A quantum Hall bilayer at total filling 4/5 of the n = 1 Landau level, with bare Coulomb repulsion

Spin-polarized electrons, half in each of two infinite planes, are confined to the n = 1 Landau level, at total filling ν = 4/5, with no tunnelling. Lengths are in magnetic lengths ℓ, and energies in e²/ℓ. The pair potential is v(r) = 1/r, with transform v̂(k) = 2π/k. The level's form factor is F = 1 − (1/2)x, with x = k². Between the layers it is v_o = v(√(r² + d²)), for separations d = 0.6, 1.5 and 4. We bound ε, the least interaction energy per particle less the uniform mean field, in this projected model.

Bounds are rounded outwards: lower ones and their terms down, and upper ones (the trial states' energies) up. Gaps and percentages come from the printed numbers.

A particle has on average aₘ ≥ 0 partners of relative angular momentum m in its own layer, and bₘ ≥ 0 in the other. The guiding centres Rⱼ have three nonnegative structure factors s = ⟨|Σⱼσⱼ exp(ik·Rⱼ)|²⟩/N, averaged over angles. In s₊, σ = 1 and the mean density's peak is removed; in s₋, σ = ±1 by layer; and in sₓ, σ flips the layer. With [f] = ∫s f exp(−x/2) dx, x = k² and Laguerre's Lₘ(x),

aₘ = 4/5 − 2(−1)ᵐ + ([Lₘ]₊ + [Lₘ]₋)/2, bₘ = 4/5 + ([Lₘ]₊ − [Lₘ]₋)/2, [Lₘ]ₓ = (−1)ᵐ(2 − bₘ).

The last relation holds because swapping a pair's labels is, by the statistics, swapping its positions. Likewise aₘ = 0 for even m. With U_± = F²(v̂ ± v̂_o)/(8π), ε = ε₀ + ([U₊]₊ + [U₋]₋)/2, where ε₀ = −½∫(U₊ + U₋) exp(−x/2) dx = −0.47000, rounded down. Since s ≥ 0, any W ≤ U has [W] ≤ [U], and any Y ≥ 0 has [Y] ≥ 0. A certificate is a W whose moment the constraints bound from below. Interval arithmetic proves each inequality for all x > 0.

d = 0.6.
W₊ = 0.047L₀ + 0.046L₂ + 0.0035L₃ = 0.0965 − 0.1025x + 0.0565x²/2 − 0.0035x³/6 ≤ U₊
W₋ = 0.038L₀ + 0.038L₂ + 0.0035L₃ = 0.0795 − 0.0865x + 0.0485x²/2 − 0.0035x³/6 ≤ U₋

x | 0.5 | 1 | 2 | 2.6 | 4 | 8.5 | 16.9
U₊ | 0.3290 | 0.0968 | 0 | 0.0193 | 0.1626 | 1.063 | 3.662
W₊ | 0.0522 | 0.0217 | −0.0002 | 0.0107 | 0.1012 | 0.9081 | 3.617
U₋ | 0.0688 | 0.0282 | 0 | 0.0087 | 0.0874 | 0.7482 | 3.089
W₋ | 0.0422 | 0.0167 | −0.0012 | 0.0083 | 0.0842 | 0.7381 | 2.728

So [W₊]₊ + [W₋]₋ = 0.324 − 0.193ν + 0.009b₀ + 0.008b₂ + 0.007a₃, and ε ≥ −0.47000 + 0.08480 = −0.38520.

d = 1.5.
W₊ = 0.049L₀ + 0.048L₂ + 0.006L₃ = 0.103 − 0.114x + 0.066x²/2 − 0.006x³/6 ≤ U₊
W₋ = 0.048L₀ + 0.047L₂ + 0.006L₃ = 0.101 − 0.112x + 0.065x²/2 − 0.006x³/6 ≤ U₋

x | 0.5 | 1 | 2.1 | 2.3 | 4 | 9.1 | 10.1 | 15
U₊ | 0.2677 | 0.0764 | 0.0005 | 0.0041 | 0.1312 | 1.056 | 1.301 | 2.735
W₊ | 0.0541 | 0.0210 | −0.0001 | 0.0032 | 0.1110 | 1.045 | 1.288 | 2.443
U₋ | 0.1300 | 0.0486 | 0.0004 | 0.0033 | 0.1188 | 1.033 | 1.279 | 2.719
W₋ | 0.0530 | 0.0205 | −0.0001 | 0.0032 | 0.1090 | 1.020 | 1.255 | 2.359

So [W₊]₊ + [W₋]₋ = 0.36 − 0.206ν + 0.001b₀ + 0.001b₂ + 0.012a₃, and ε ≥ −0.47000 + 0.09760 = −0.37240.

d = 4.
W₊ = 0.0494L₀ + 0.048L₂ + 0.00605L₃ = 0.10345 − 0.11415x + 0.06615x²/2 − 0.00605x³/6 ≤ U₊
W₋ = W₊ ≤ U₋

x | 0.5 | 1 | 2.1 | 2.2 | 4 | 9.1 | 9.2 | 15
U₊ | 0.2106 | 0.0636 | 0.0004 | 0.0017 | 0.1250 | 1.044 | 1.068 | 2.727
W₊ | 0.0545 | 0.0214 | 0.0003 | 0.0017 | 0.1115 | 1.044 | 1.068 | 2.430
U₋ | 0.1871 | 0.0614 | 0.0004 | 0.0017 | 0.1250 | 1.044 | 1.068 | 2.727

So [W₊]₊ + [W₋]₋ = 0.3654 − 0.2069ν + 0.0121a₃, and ε ≥ −0.4700 + 0.0999 = −0.3701.

Upper bounds come from Hartree–Fock states. In a coherent one every electron is in the layers' even superposition, and in a staggered one each layer has its own shifted copy of the pattern.

State | d = 0.6 | d = 1.5 | d = 4
coherent uniform occupation | −0.3056 | −0.2682 | −0.231
coherent stripes | −0.3441 (period 5.5) | −0.3034 (period 5.6) | −0.260 (period 5.6)
coherent triangular Wigner crystal | −0.3522 (of holes) | −0.3104 (of holes) | −0.266 (of holes)
coherent triangular crystal of 2-particle bubbles | −0.3406 (of holes) | −0.3012 (of holes) | −0.259 (of holes)
staggered stripes | −0.3313 (period 7.4) | −0.3241 (period 5.3) | −0.323 (period 5.1)
staggered triangular Wigner crystal | −0.3276 | −0.3266 | −0.326
staggered square Wigner crystal | −0.3279 | −0.3281 | −0.328
staggered square crystal of 2-particle bubbles | −0.3352 | −0.3307 | −0.328

Optimized lower bounds follow, first from the pair constraints up to a given m, and last with one group of them left out.

Constraints | d = 0.6 | d = 1.5 | d = 4 | Time
s ≥ 0 alone | −0.4700 | −0.4700 | −0.470 | –
m ≤ 1 | −0.4700 | −0.4700 | −0.470 | 0.07 s
m ≤ 3 | −0.3838 | −0.3710 | −0.370 | 0.1 s
m ≤ 5 | −0.3833 | −0.3708 | −0.370 | 0.2 s
m ≤ 7 | −0.3822 | −0.3703 | −0.370 | 0.2 s
m ≤ 11 | −0.3818 | −0.3702 | −0.370 | 0.4 s
m ≤ 15 | −0.3818 | −0.3702 | −0.370 | 0.5 s
m ≤ 19 | −0.3818 | −0.3701 | −0.370 | 0.6 s
m ≤ 19 without the statistics' zeros | −0.3827 | −0.3703 | −0.370 | –
m ≤ 18 without aₘ ≥ 0 | −0.3838 | −0.3749 | −0.375 | –
m ≤ 19 without bₘ ≥ 0 | −0.3856 | −0.3705 | −0.370 | –
m ≤ 19 without sₓ ≥ 0 | −0.3818 | −0.3701 | −0.370 | –

With gaps relative to the best trial energy:
At d = 0.6, −0.3818 ≤ ε ≤ −0.3522 (8.4%).
At d = 1.5, −0.3701 ≤ ε ≤ −0.3307 (12%).
At d = 4, −0.370 ≤ ε ≤ −0.328 (13%).

The first amplitudes at the relaxations' optima are uncertified, and 0 means under 0.0005.

m | 0 | 1 | 2 | 3 | 4 | 5 | 6 | 7
pseudopotential Vₘ in a layer | 0.609 | 0.415 | 0.450 | 0.315 | 0.264 | 0.232 | 0.210 | 0.194
d = 0.6, Vₘ across | 0.487 | 0.387 | 0.354 | 0.296 | 0.256 | 0.228 | 0.207 | 0.192
d = 0.6, aₘ | 0 | 0.74 | 0 | 0 | 0 | 4.35 | 0 | 2.26
d = 0.6, bₘ | 0 | 2.27 | 0 | 2.09 | 0.60 | 0 | 0 | 0
d = 1.5, Vₘ across | 0.369 | 0.320 | 0.286 | 0.256 | 0.231 | 0.212 | 0.196 | 0.183
d = 1.5, aₘ | 0 | 0.65 | 0 | 0 | 0 | 5.12 | 0 | 1.73
d = 1.5, bₘ | 0.25 | 1.97 | 0 | 1.77 | 0.74 | 0 | 0 | 0
d = 4, Vₘ across | 0.210 | 0.197 | 0.186 | 0.176 | 0.167 | 0.160 | 0.153 | 0.147
d = 4, aₘ | 0 | 0.64 | 0 | 0 | 0 | 5.15 | 0 | 1.72
d = 4, bₘ | 0 | 1.85 | 1.45 | 0.87 | 0.43 | 0 | 0 | 0.35